Two qubits with XY exchange, and two modes with transverse and anisotropic coupling

With Pauli matrices X, Y, Z and untruncated oscillators a and b, in units of a's quantum,
H = 1.5(Z₁ + Z₂) + 0.5(X₁X₂ + Y₁Y₂) + a†a + 0.5b†b + (0.5X₁ + 0.25X₂)(a + a†) + [(0.6X₁ − 0.3iY₁)b† + h.c.].
Bound the ground energy E from below, by sums of squares and by constraints on the ground state's moments.

Bounds are rounded outwards (lower ones down, upper ones up). Gaps and percentages come from the printed numbers, unless stated otherwise.

H is real and commutes with Z₁Z₂(−1)^(a†a + b†b). A Ritz state with up to 12 quanta gives E ≤ −3.16011954, which is S ≈ 0.160 below the uncoupled level at −3.000. Dropping the squares A†A with A = 0.5X₁ + 0.25X₂ + a and 0.5A†A with A = 1.2X₁ − 0.6iY₁ + b leaves −1.2125 + 0.78Z₁ + 1.5Z₂ + 0.25X₁X₂ + 0.5Y₁Y₂, so E ≥ −3.5062, a gap of 2.2 S.

Any other squares A†A may be dropped too, if what remains acts on the qubits alone. Letting A combine a, a†, b, b† and qubit operators of the same symmetry gives −3.1829, closing 93% of that gap. Further terms in A, the best pair first, with the runners-up in brackets:
Z₁b and Z₁b†: −3.1709, 97% closed (in their place, the pair with Z₁Z₂b would reach about −3.1718 and that with Z₁a −3.1734).
Z₁a and Z₁a†: −3.1681, 98% closed (in their place, the pair with Z₁Z₂a would reach about −3.1681 and that with iY₁X₂b −3.1701).

Pruned and rounded, such a certificate is H = R + Σ Qᵢⱼvᵢ†vⱼ, with Q positive semidefinite and given by its lower triangle:
v = (X₁, iY₁, X₂, iY₂, a, a†, Z₁b, Z₁b†),
Q = [0.701; −0.75, 0.891; 0.25, −0.217, 0.753; −0.267, 0.25, −0.75, 0.751; 0.364, −0.156, 0.143, −0.112, 0.958; 0.136, −0.156, 0.107, −0.112, 0, 0.042; −0.367, 0.517, 0.014, 0.017, 0.029, −0.054, 0.46; −0.067, 0.083, −0.014, 0.017, 0.054, −0.029, 0, 0.04].
Expanding reproduces H's terms with oscillators, for example:
X₁a: 0.364 + 0.136 = 0.5
X₂a: 0.143 + 0.107 = 0.25
X₁b: 0.517 + 0.083 = 0.6
iY₁b: 0.367 − 0.067 = 0.3
a†a: 0.958 + 0.042 = 1
b†b: 0.46 + 0.04 = 0.5
iY₁a: 0.156 − 0.156 = 0
iY₂a: 0.112 − 0.112 = 0
Z₁X₂b: 0.014 − 0.014 = 0
iZ₁Y₂b: −0.017 + 0.017 = 0
What remains is R = −3.178, so E ≥ −3.178. This short version closes 95% of the first gap.

Allowing every A that is linear in the oscillators is the same as minimizing ⟨H⟩ over moments of degree 2 with all ⟨A†A⟩ ≥ 0, and gives −3.1677. An eigenstate also has ⟨[H, O]⟩ = 0, which that optimum violates. Of the most violated cases, these four gain most, with shares from unrounded bounds:
[H, X₁b] = −0.6 − 0.3Z₁ − 0.5X₁b + 3iY₁b − iZ₁Y₂b + 0.6(Z₁b² − Z₁b†b) has the mean 0.020. Imposed alone, it closes 4.0% of what is left.
[H, X₁Z₂b] = −0.6Z₂ − 0.3Z₁Z₂ − iY₂b − 0.5X₁Z₂b + 3iY₁Z₂b − 0.5i(X₁Y₂ab + X₁Y₂a†b) + 0.6(Z₁Z₂b² − Z₁Z₂b†b) has the mean −0.019. Imposed alone, it closes 3.5% of what is left.
[H, X₂b] = −0.6X₁X₂ + 0.3iY₁X₂ − 0.5X₂b + 3iY₂b − iY₁Z₂b has the mean −0.0079. Imposed alone, it closes under 1% of what is left.
[H, X₁a] = −0.5 − 0.25X₁X₂ − X₁a + 3iY₁a − iZ₁Y₂a + 0.6(Z₁ab − Z₁b†a) has the mean 0.011. Imposed alone, it closes under 1% of what is left.
A ground state has ⟨O†[H, O]⟩ ≥ 0 as well, since O cannot lower its energy. The cases that limit the fourth moments are
O = a²: ⟨X₁a†²a + 0.5X₂a†²a + 2a†²a²⟩ ≤ 0.
O = ab: ⟨0.6X₁a†b†a − 0.3iY₁a†b†a + 0.5X₁a†b†b + 0.25X₂a†b†b + 1.5a†b†ab⟩ ≤ 0.
O = b²: ⟨1.2X₁b†²b − 0.6iY₁b†²b + b†²b²⟩ ≤ 0.

In the table O runs over the products whose commutator fits the degree, and ⟨Oᵢ†[H, Oⱼ]⟩ is a positive matrix.
constraints | moments | lower bound | gap/S | time
degree 2: squares | 65 | −3.1677 | 0.047 | 30 ms
and [H, O] | 65 | −3.16071 | 0.0037 | 30 ms
and O†[H, O] | 65 | −3.16071 | 0.0037 | 70 ms
degree 4: squares alone | 291 | −3.1677 | 0.047 | 0.4 s
and O†[H, O] for O = a², ab, b² | 291 | −3.16049 | 0.0023 | 0.2 s
and [H, O] | 291 | −3.160172 | 3.3e-4 | 0.3 s
and O†[H, O] | 291 | −3.16011959 | 3.1e-7 | 1 s
Squares of degree 4 alone gain nothing, as their quartic terms cannot cancel. The solver's residuals are bounded with the ground state's ‖aᵏψ‖ ≤ 0.75ᵏ and ‖bᵏψ‖ ≤ 1.8ᵏ, which follow from taking those powers for O. Maximizing ⟨H⟩ under the last row's constraints gives E ≤ −3.1601179 with no trial state.

With ⟨H⟩ held below the Ritz bound, the sixth row encloses these moments of the equal mixture of ground states:
moment | first row's optimum (uncertified) | proved
⟨Z₁⟩ | −0.832 | [−0.852, −0.850]
⟨Z₂⟩ | −0.994 | [−0.9938, −0.9937]
⟨X₁X₂⟩ | −0.006 | [−0.0038, −0.0033]
⟨Y₁Y₂⟩ | −0.019 | [−0.0168, −0.0165]
⟨X₁a⟩ | −0.237 | [−0.2178, −0.2170]
⟨X₂a⟩ | −0.026 | [−0.0291, −0.0289]
⟨X₁b⟩ | −0.415 | [−0.361, −0.358]
⟨iY₁b⟩ | 0.123 | [0.1134, 0.1139]
⟨a²⟩ | 0.125 | [0.1158, 0.1162]